A wire network of eight cells at flux 1/6 per square

· 1 1 2 ·
· 1 3 4 ·
· 5 4 4 6
7 8 4 · ·

Equal digits mark the unit squares of one cell, and thin wires follow the cells' outlines. With f = 1/6 flux quanta per square, bound the lowest eigenvalue λ of (−i d/ds − a)², where a is the vector potential along a wire and junctions are Kirchhoff. In a superconductor, λ sets the Little–Parks shift of Tc.

Bounds are rounded outwards (lower ones down, upper ones up). Percentages come from the printed bounds.

From the picture's lower left corner, the junctions are at A(3, 4), B(3, 3), C(4, 3), D(1, 2), E(2, 2), F(4, 2), G(1, 1), H(2, 1), I(4, 1), J(1, 0), K(2, 0). A ring of length P whose flux is δ from an integer costs at least (2πδ/P)². Share out each wire's kinetic energy among rings:

cells enclosed | wires | P | flux | level | share | share×level ≥
1 | AB AD BE′ DE | 8 | 1/2 | π²/64 | 1/12 | 0.0128
2 | AB AC BC | 4 | 1/6 | π²/144 | 1/3 | 0.0228
3 | BE BE′ | 4 | 1/6 | π²/144 | 5/12 | 0.0285
4 | BC BE CF EH FI HK IK | 10 | 2/3 | π²/225 | 1/6 | 0.0073
5 | DE DG EH GH | 4 | 1/6 | π²/144 | 1/6 | 0.0114
6 | FI FI′ | 4 | 1/6 | π²/144 | 5/12 | 0.0285
7 | GJ GJ′ | 4 | 1/6 | π²/144 | 5/12 | 0.0285
1, 3 | AB AD BE DE | 8 | 2/3 | π²/144 | 1/12 | 0.0057
1, 5 | AB AD BE′ DG EH GH | 10 | 2/3 | π²/225 | 1/12 | 0.0036
5, 8 | DE DG EH GJ HK JK | 6 | 1/3 | π²/81 | 1/12 | 0.0101
7, 8 | GH GJ′ HK JK | 6 | 1/3 | π²/81 | 1/6 | 0.0203
1, 2, 3, 4 | AC AD CF DE EH FI HK IK | 14 | 3/2 | π²/196 | 1/4 | 0.0125
1, 3, 4, 5 | AB AD BC CF DG FI GH HK IK | 14 | 3/2 | π²/196 | 1/6 | 0.0083
1, 2, 3, 5, 7, 8 | AC AD BC BE DG EH GJ′ HK JK | 16 | 4/3 | π²/576 | 1/6 | 0.0028
2, 3, 4, 5, 6, 8 | AB AC BE′ CF DE DG FI′ GJ IK JK | 16 | 3/2 | π²/256 | 1/6 | 0.0064
2, 3, 4, 6, 7, 8 | AB AC BE′ CF EH FI′ GH GJ′ IK JK | 18 | 3/2 | π²/324 | 1/12 | 0.0025
3, 4, 5, 6, 7, 8 | BC BE′ CF DE DG FI′ GJ′ IK JK | 16 | 3/2 | π²/256 | 1/6 | 0.0064

No wire's shares may exceed 1 in all, and each wire collects share×level from every ring through it. The phase θ is for later.

wire | cells beside it | ℓ | θ = 2πf∫x dy | share used | cost per probability
AB | 1, 2 | 1 | −π | 1 | 0.0128 + 0.0228 + 0.0057 + 0.0036 + 0.0083 + 0.0064 + 0.0025 = 0.0621
AC | 2 | 2 | −4π/3 | 1 | 0.0228 + 0.0125 + 0.0028 + 0.0064 + 0.0025 = 0.0470
AD | 1 | 4 | −2π/3 | 5/6 | 0.0128 + 0.0057 + 0.0036 + 0.0125 + 0.0083 + 0.0028 = 0.0457
BC | 2, 4 | 1 | 0 | 1 | 0.0228 + 0.0073 + 0.0083 + 0.0028 + 0.0064 = 0.0476
BE | 3, 4 | 2 | −π | 5/6 | 0.0285 + 0.0073 + 0.0057 + 0.0028 = 0.0443
BE′ | 1, 3 | 2 | −2π/3 | 1 | 0.0128 + 0.0285 + 0.0036 + 0.0064 + 0.0025 + 0.0064 = 0.0602
CF | 4 | 1 | −4π/3 | 1 | 0.0073 + 0.0125 + 0.0083 + 0.0064 + 0.0025 + 0.0064 = 0.0434
DE | 1, 5 | 1 | 0 | 1 | 0.0128 + 0.0114 + 0.0057 + 0.0101 + 0.0125 + 0.0064 + 0.0064 = 0.0653
DG | 5 | 1 | −π/3 | 1 | 0.0114 + 0.0036 + 0.0101 + 0.0083 + 0.0028 + 0.0064 + 0.0064 = 0.0490
EH | 4, 5 | 1 | −2π/3 | 1 | 0.0073 + 0.0114 + 0.0036 + 0.0101 + 0.0125 + 0.0028 + 0.0025 = 0.0502
FI | 4, 6 | 1 | −4π/3 | 1 | 0.0073 + 0.0285 + 0.0125 + 0.0083 = 0.0566
FI′ | 6 | 3 | −5π/3 | 5/6 | 0.0285 + 0.0064 + 0.0025 + 0.0064 = 0.0438
GH | 5, 8 | 1 | 0 | 2/3 | 0.0114 + 0.0036 + 0.0203 + 0.0083 + 0.0025 = 0.0461
GJ | 7, 8 | 1 | −π/3 | 2/3 | 0.0285 + 0.0101 + 0.0064 = 0.0450
GJ′ | 7 | 3 | 0 | 1 | 0.0285 + 0.0203 + 0.0028 + 0.0025 + 0.0064 = 0.0605
HK | 4, 8 | 1 | −2π/3 | 1 | 0.0073 + 0.0101 + 0.0203 + 0.0125 + 0.0083 + 0.0028 = 0.0613
IK | 4 | 3 | −π | 1 | 0.0073 + 0.0125 + 0.0083 + 0.0064 + 0.0025 + 0.0064 = 0.0434
JK | 8 | 1 | 0 | 5/6 | 0.0101 + 0.0203 + 0.0028 + 0.0064 + 0.0025 + 0.0064 = 0.0485

The cheapest wire bounds the whole, so λ ≥ 0.0434, set by CF and IK. From above, London's trial state has constant modulus. If its phase winds (1, 0, 0, 1, 0, 0, 0, 0) times around the cells, its loop currents 2πj obey Kirchhoff's equations, with lengths as resistances and winding − flux as the source:

8j₁ − j₂ − 2j₃ − j₅ = 1 − 1/2
−j₁ + 4j₂ − j₄ = −1/6
−2j₁ + 4j₃ − 2j₄ = −1/6
−j₂ − 2j₃ + 10j₄ − j₅ − j₆ − j₈ = 1 − 2/3
−j₁ − j₄ + 4j₅ − j₈ = −1/6
−j₄ + 4j₆ = −1/6
4j₇ − j₈ = −1/6
−j₄ − j₅ − j₇ + 4j₈ = −1/6

Thus j ≈ (0.05241, −0.02475, −0.00784, 0.01525, −0.04031, −0.03785, −0.05723, −0.06224), and Σj×(right side) ≈ 0.06966. Times 4π², over the total length 30, this gives λ ≤ 0.09167. The windings (0, 0, 0, 1, 0, 0, 0, 0) give the next-lowest value, 0.1675.

Solving on each wire gives an exact count. The levels below k² number Σ⌊kℓ/π⌋ plus the negative pivots of the Hermitian matrix with diagonal Σ cot kℓ and off-diagonals −Σexp(iθ)/sin kℓ.

Here every kℓ is below π, so only the pivots count.

k | pivots, A to K | count
0.2901 | 5.31, 7.45, 5.20, 6.74, 6.37, 4.97, 8.66, 6.10, 1.23, 4.62, 0.0051 | 0
0.2902 | 5.31, 7.45, 5.20, 6.74, 6.37, 4.96, 8.65, 6.09, 1.23, 4.62, −0.0017 | 1

The count gives 0.084158 ≤ λ ≤ 0.084217. The rings reach 52% of that upper bound, and London's exceeds it by 8.8%.

The three methods at this and other fields:

flux f | rings' bound, best shares | λ | London's bound | windings
1/12 | 0.0350 | 0.0701 to 0.0702 | 0.0746 | (0, 0, 0, 1, 0, 0, 0, 0)
1/6 | 0.0453 | 0.084158 to 0.084217 | 0.0917 | (1, 0, 0, 1, 0, 0, 0, 0)
1/4 | 0.0552 | 0.141 to 0.142 | 0.193 | (1, 0, 0, 1, 0, 0, 0, 0)
1/3 | 0.0401 | 0.209 to 0.210 | 0.305 | (1, 0, 0, 2, 0, 0, 0, 0)
5/12 | 0.0673 | 0.256 to 0.257 | 0.365 | (2, 0, 0, 2, 0, 0, 0, 1)
1/2 | 0.0837 | 0.261 to 0.262 | 0.449 | (2, 0, 0, 2, 0, 1, 0, 1)